A correlation in the Ising model with couplings of both signs in a field on the CdSO₄ net with two types of bond

The infinite CdSO₄ net has sites A and B in each cell (x,y,z). With a bare letter meaning cell 0, the bonds of type 1 are the translates of A–A(0,1,0), A–B and B–B(1,0,0); those of type 2 are the translates of A–B(0,0,−1). Each site has a spin + or −, and δᵢⱼ is 1 for equal spins and 0 otherwise, while uᵢ is 1 for + and 0 for −. The Boltzmann weight has a factor (3/5)^δᵢⱼ for each bond of type 1, (5/2)^δᵢⱼ for each bond of type 2 and 4^uᵢ for each site. Up to a shift of the energy's zero, that is H = −ΣJσᵢσⱼ − hΣσᵢ with βJ₁ = −0.255, βJ₂ = 0.458 and βh = 0.693. Bound ⟨δᵢⱼ⟩ on sites A and B(0,−1,0), averaged over the lattice's symmetries, in any periodic Gibbs state.

Bounds are rounded outwards (lower ones down, upper ones up), and the gaps between them come from the printed numbers.

Averaging over lattice symmetries keeps a state Gibbs. In a Gibbs state any finite set of free sites has Boltzmann probabilities given its boundary (the Dobrushin–Lanford–Ruelle equations), but the boundary's distribution is unknown. So any quantity's average lies between its least and greatest conditional mean, and terms that average to zero by symmetry may be added to it first. The tables give these conditional means, with one boundary state for each distinct row of means, and in each ⟨X⟩ is the wanted average.

Let site 0 = A be free, with the boundary 1 = A(0,1,0), 2 = A(0,−1,0), 3 = B, 4 = B(0,0,−1). Take X = (δ₁₃ + δ₂₃)/2.
boundary | odds +:− | X
++++ | 54:25 | 1
++−+ | 6:1 | 0
+−++ | 6:1 | 1/2
X is least at ++−+, so ⟨X⟩ ≥ 0. X is greatest at ++++, so ⟨X⟩ ≤ 1.

Let sites 0 = A and 1 = B be free, with the boundary 2 = A(0,1,0), 3 = A(0,−1,0), 4 = B(0,0,−1), 5 = B(1,0,0), 6 = B(−1,0,0), 7 = A(0,0,1). Take X = (δ₀₅ + δ₀₆ + δ₁₂ + δ₁₃)/4, Y = (u₀ + u₁)/2, V = (u₂ + u₃ + u₄ + u₅ + u₆ + u₇)/6 and W = (u₂ + u₃ + u₅ + u₆)/4. By symmetry ⟨Y⟩ = ⟨V⟩ and ⟨Y⟩ = ⟨W⟩.
boundary | odds ++:+−:−+:−− | X | Y | V | W | X + (7/3)(Y − V) − (17/15)(Y − W) | X + (2/5)(Y − V) − (5/7)(Y − W)
++++++ | 324:150:150:25 | 474/649 | 474/649 | 1 | 1 | 0.407 | 0.815
+++++− | 1296:3750:600:625 | 0.5535 | 0.5535 | 5/6 | 1 | 0.40659 | 0.760
++++−+ | 108:18:50:3 | 495/716 | 142/179 | 5/6 | 3/4 | 0.549 | 0.644
++++−− | 432:450:200:75 | 0.5231 | 0.6543 | 2/3 | 3/4 | 0.603 | 0.587
+++−−+ | 2700:162:1250:27 | 0.631 | 0.823 | 2/3 | 1/2 | 0.630 | 0.463
+++−−− | 432:162:200:27 | 0.5231 | 613/821 | 1/2 | 1/2 | 0.819 | 0.446
++−++− | 5184:15000:15000:15625 | 0.3973 | 0.3973 | 2/3 | 1 | 0.452 | 0.720
++−+−+ | 432:72:1250:75 | 0.7098 | 0.5976 | 2/3 | 3/4 | 0.721 | 0.791
++−+−− | 1728:1800:5000:1875 | 0.573 | 0.493 | 1/2 | 3/4 | 0.848 | 0.754
++−−−+ | 10800:648:31250:675 | 0.853 | 0.617 | 1/2 | 1/2 | 0.993 | 0.816
++−−−− | 1728:648:5000:675 | 0.7703 | 0.5654 | 1/3 | 1/2 | 1.238 | 0.8164
+−++−+ | 300:50:50:3 | 1/2 | 350/403 | 2/3 | 1/2 | 0.553 | 0.318
+−++−− | 48:50:8:3 | 1/2 | 77/109 | 1/2 | 1/2 | 0.748 | 0.435
+−+−−+ | 7500:450:1250:27 | 0.319 | 0.905 | 1/2 | 1/4 | 0.522 | 0.013
+−+−−− | 1200:450:200:27 | 0.3105 | 0.8125 | 1/3 | 1/4 | 0.791 | 0.100
+−−+−− | 192:200:200:75 | 1/2 | 392/667 | 1/3 | 1/2 | 0.994 | 0.539
+−−−−+ | 1200:72:1250:27 | 0.500 | 0.730 | 1/3 | 1/4 | 0.882 | 0.316
+−−−−− | 192:72:200:27 | 0.481 | 328/491 | 1/6 | 1/4 | 1.177 | 0.383
−−+−−+ | 62500:3750:3750:81 | 0.0547 | 0.9453 | 1/3 | 0 | 0.411 | −0.376
−−+−−− | 10000:3750:600:81 | 0.15633 | 0.84367 | 1/6 | 0 | 0.780 | −0.175
−−−−−− | 1600:600:600:81 | 0.236 | 0.764 | 0 | 0 | 1.153 | −0.004
X + (7/3)(Y − V) − (17/15)(Y − W) is least at +++++−, so ⟨X⟩ ≥ 0.4065. X + (2/5)(Y − V) − (5/7)(Y − W) is greatest at ++−−−−, so ⟨X⟩ ≤ 0.8164.

Using every such identity gives a linear program for the boundary states' probabilities. Each row below adds one set of free sites, which replaces any that it contains. Gaps are relative to |⟨δᵢⱼ⟩ − 1/2|, the distance from random states, which is 0.102 at the Monte Carlo estimate ⟨δᵢⱼ⟩ ≈ 0.602.
region added | unknowns | ⟨δᵢⱼ⟩ ≥ | ⟨δᵢⱼ⟩ ≤ | gap | time
each single site | 12 | 0.371 | 1.000 | 617% | <0.01 s
B(0,0,−1), A | 21 | 0.388 | 1.000 | 600% | <0.01 s
A, B | 42 | 0.424 | 0.800 | 369% | 0.01 s
A, A(0,1,0) | 78 | 0.503 | 0.753 | 245% | 0.03 s
A, B, A(0,1,0) | 213 | 0.537 | 0.712 | 172% | 0.07 s
A, B, A(0,0,1) | 312 | 0.541 | 0.668 | 125% | 0.1 s
A, A(0,1,0), B(0,1,0), A(0,2,0) | 552 | 0.554 | 0.666 | 110% | 0.3 s
A, B, A(0,1,0), B(0,1,0), A(0,0,1) | 1,712 | 0.564 | 0.647 | 81% | 7 s
A, B, A(0,1,0), B(0,1,0), A(0,0,1), A(0,1,1) | 1,744 | 0.565 | 0.645 | 78% | 7 s

In row 6, the range is [0.300, 0.941] from one region and its own symmetries alone, [0.490, 0.738] with identities between single sites and [0.537, 0.671] with those between pairs. The largest shifts, in total variation, that each neighbour alone can cause in a site's distribution sum to as much as 3×128/539 + 0.427 ≈ 1.14, so Dobrushin's criterion does not apply. With the weight (3/5)^(δᵢⱼ) changed to w^(δᵢⱼ), row 6 gives [0.408, 0.966] at w = 1/4, [0.456, 0.844] at w = 2/5, [0.628, 0.668] at w = 3/4 and [0.680, 0.698] at w = 5/6.